Exactly solvable pieces for the mixed-spin (1, 1/2) Heisenberg model on a planar tiling (3.5²; 5⁴; 5⁶), J = (1/4, −1, 1/4)

Spins 1 (A and C sites) and 1/2 (B sites) sit on an infinite planar tiling with the polygons (3.5²; 5⁴; 5⁶) around its vertices. Its 2D cell has ten sites (A, B1 to B3, C1 to C6), and B1(−1,1) is B1 shifted by (−1,1) cells. Each cell's 18 bonds form three symmetry classes:
class 1, J₁ = 1/4: A–B1, A–B1(−1,1), A–B2, A–B2(0,1), A–B3, A–B3(−1,0) (making a connected net)
class 2, J₂ = −1: B1–C1, B1–C6, B2–C3(−1,0), B2–C4, B3–C2, B3–C5(0,1) (making three-site paths)
class 3, J₃ = 1/4: C1–C2, C1–C3, C2–C3, C4–C5, C4–C6, C5–C6 (making triangles)
H = Σ J Sᵢ·Sⱼ counts each bond once, with ħ = 1. Bound the ground-state energy per site, e.

Decimal bounds are rounded outwards (lower ones down, upper ones up). Gaps and percentages come from the printed numbers.

Let cₖ be the mean of ⟨S·S⟩ over class k. The classes have 3/5, 3/5 and 3/5 bonds per site, so e = (3/20)c₁ − (3/5)c₂ + (3/20)c₃. An operator inequality on a small piece, averaged over its symmetry copies, constrains c₁, c₂ and c₃ in any state. Minimizing e under such constraints gives a lower bound. A piece's sites are numbered as listed, and a sum of spins shares its letter with its quantum number.

Single bonds allow −1 ≤ c₁, c₂ ≤ 1/2 for spins 1/2 and 1 and −2 ≤ c₃ ≤ 1 for spins 1 and 1, so e ≥ −3/4, with the optimum c = (−1, 1/2, −2).

Stars.
(a) On the two-arm star {C1, C2, C3}, K = S₂+S₃ and T = S₁+K give S₁·K = (1/2)T(T+1) − (1/2)K(K+1) − 1, with minimum −3 at (K, T) = (2, 1) (next −2 at (1, 0), then −1 at (1, 1) and (2, 2)). Its two bonds of class 3 give 2c₃ ≥ −3, which the last optimum's −4 violates.
(b) On the six-arm star {A, B1, B2, B3, B2(0,1), B3(−1,0), B1(−1,1)}, K = S₂+…+S₇ and T = S₁+K give S₁·K = (1/2)T(T+1) − (1/2)K(K+1) − 1, with minimum −4 at (K, T) = (3, 2) (next −3 at (2, 1), then −2 at (1, 0)). Its six bonds of class 1 give 6c₁ ≥ −4, which the last optimum's −6 violates.
By c₂ ≤ 1/2, (a) and (b), e = (3/5)(−c₂) + (3/40)(2c₃) + (1/40)(6c₁) ≥ −3/10 − 9/40 − 1/10 = −5/8, now at c = (−2/3, 1/2, −3/2).

Simplices.
(c) On the triangle {C1, C2, C3}, T = S₁+S₂+S₃ gives S₁·S₂ + S₁·S₃ + S₂·S₃ = (1/2)T(T+1) − 3, with minimum −3 at T = 0 (next −2 at 1, then 0 at 2). Its three bonds of class 3 give 3c₃ ≥ −3, which the last optimum's −9/2 violates.
By c₂ ≤ 1/2, (b) and (c), e = (3/5)(−c₂) + (1/40)(6c₁) + (1/20)(3c₃) ≥ −3/10 − 1/10 − 3/20 = −11/20, now at c = (−2/3, 1/2, −1).

Pieces with weighted inner bonds gain nothing, as c = (−2/3, 1/2, −1) still satisfies all 6 inequalities kept for these pieces, which aren't listed here.

Trial states give upper bounds.
Point the spins in a plane, with A at 0°, B1 at 120°, B2 at 240°, B3 at 240°, C1 at 120°, C2 at 240°, C3 at 0°, C4 at 240°, C5 at 0°, C6 at 120°, and turn them by 120° and 240° per cell along the two axes. Then c₁ = (1/2)cos 120°, c₂ = (1/2)cos 0° and c₃ = cos 120°, so e ≤ −33/80 = −0.4125.
Put B2, B3, C2, C3, C4 and C5 down and A, B1, C1 and C6 up in every cell. Then 4 of 6, 0 of 6 and 4 of 6 bonds are antiparallel, so c = (−1/6, 1/2, −1/3) and e ≤ −3/8 = −0.375.
On each antiparallel bond, with i up and j down, now apply exp(−2iθ SˣᵢSʸⱼ), and write s = sin θ, u = cos θ. These gates commute, and a partner of spin S shortens a site's mean spin by u^(2S). Summing 2S over a site's partners gives m = 4 (A, B2, B3, C1, C6), 0 (B1) and 2 (C2, C3, C4, C5). With g = uᵐ⁻¹, a gated bond's ⟨S·S⟩ is multiplied by gᵢgⱼ + s(gᵢ + gⱼ), and any other's by u^(2S) for each partner that its ends don't share:
  c₁ = (1/6)u⁴ − (1/3)u⁶ − (2/3)su³
  c₂ = (1/6)u⁴ + (1/3)u⁶
  c₃ = 1/3 − (2/3)u⁴ − (2/3)su − (2/3)su³
At s = 0.13, c ≈ (−0.2401, 0.4778, −0.4814) and e ≤ −0.3949.
Or isolate the two-arm stars {B1, C1, C6}, {B2, C4, C3(−1,0)} and {B3, C2, C5(0,1)}, repeated in every cell, and leave the other spin unpolarized. Rotation-averaged ground states make all other bonds vanish. On {B1, C1, C6}, K = S₂+S₃ and T = S₁+K give −S₁·K = −(1/2)T(T+1) + (1/2)K(K+1) + 3/8, with minimum −1 at (K, T) = (2, 5/2). So e ≤ (−3 × 1)/10 = −3/10 = −0.3.

Each row keeps the pieces above it, except in the last column. Gaps run from the exact fractions above to the −33/80 of the coplanar state, relative to its magnitude.
pieces added | inequalities kept for these pieces (the strongest for each left side) | e ≥ | gap | e ≥ from these and single bonds
single bonds | 6 | −0.7500 | 82% | −0.7500
stars | 8 | −0.6250 | 52% | −0.6250
simplices | 1 | −0.5500 | 33% | −0.6000
pieces with weighted inner bonds | 6 | −0.5500 | 33% | −0.6000
The last column also rests on:
  4c₃ ≥ −4, from weights 2 (2–3) and 1 (1–2, 1–3) on the triangle {C1, C2, C3}
  for simplices, e = (3/20)c₁ + (3/5)(−c₂) + (1/20)(3c₃) ≥ −3/20 − 3/10 − 3/20 = −3/5
  for pieces with weighted inner bonds, e = (3/20)c₁ + (3/5)(−c₂) + (3/80)(4c₃) ≥ −3/20 − 3/10 − 3/20 = −3/5
Of the inequalities kept in all rows together, eleven aren't printed above, as no bound in the table needs them.

So −0.5500 ≤ e ≤ −0.4125. The coplanar state, with c = (−1/4, 1/2, −1/2), leaves slack 0 in c₂ ≤ 1/2, 5/2 in (b) and 3/2 in (c). Multiplied by 3/5, 1/40 and 1/20, that is 0%, 45% and 55% of the gap of 11/80. With e ≤ −33/80, single bonds and the lettered inequalities force −0.667 ≤ c₁ ≤ 0.250; c₂ ≥ 0.270; −1.000 ≤ c₃ ≤ −0.083.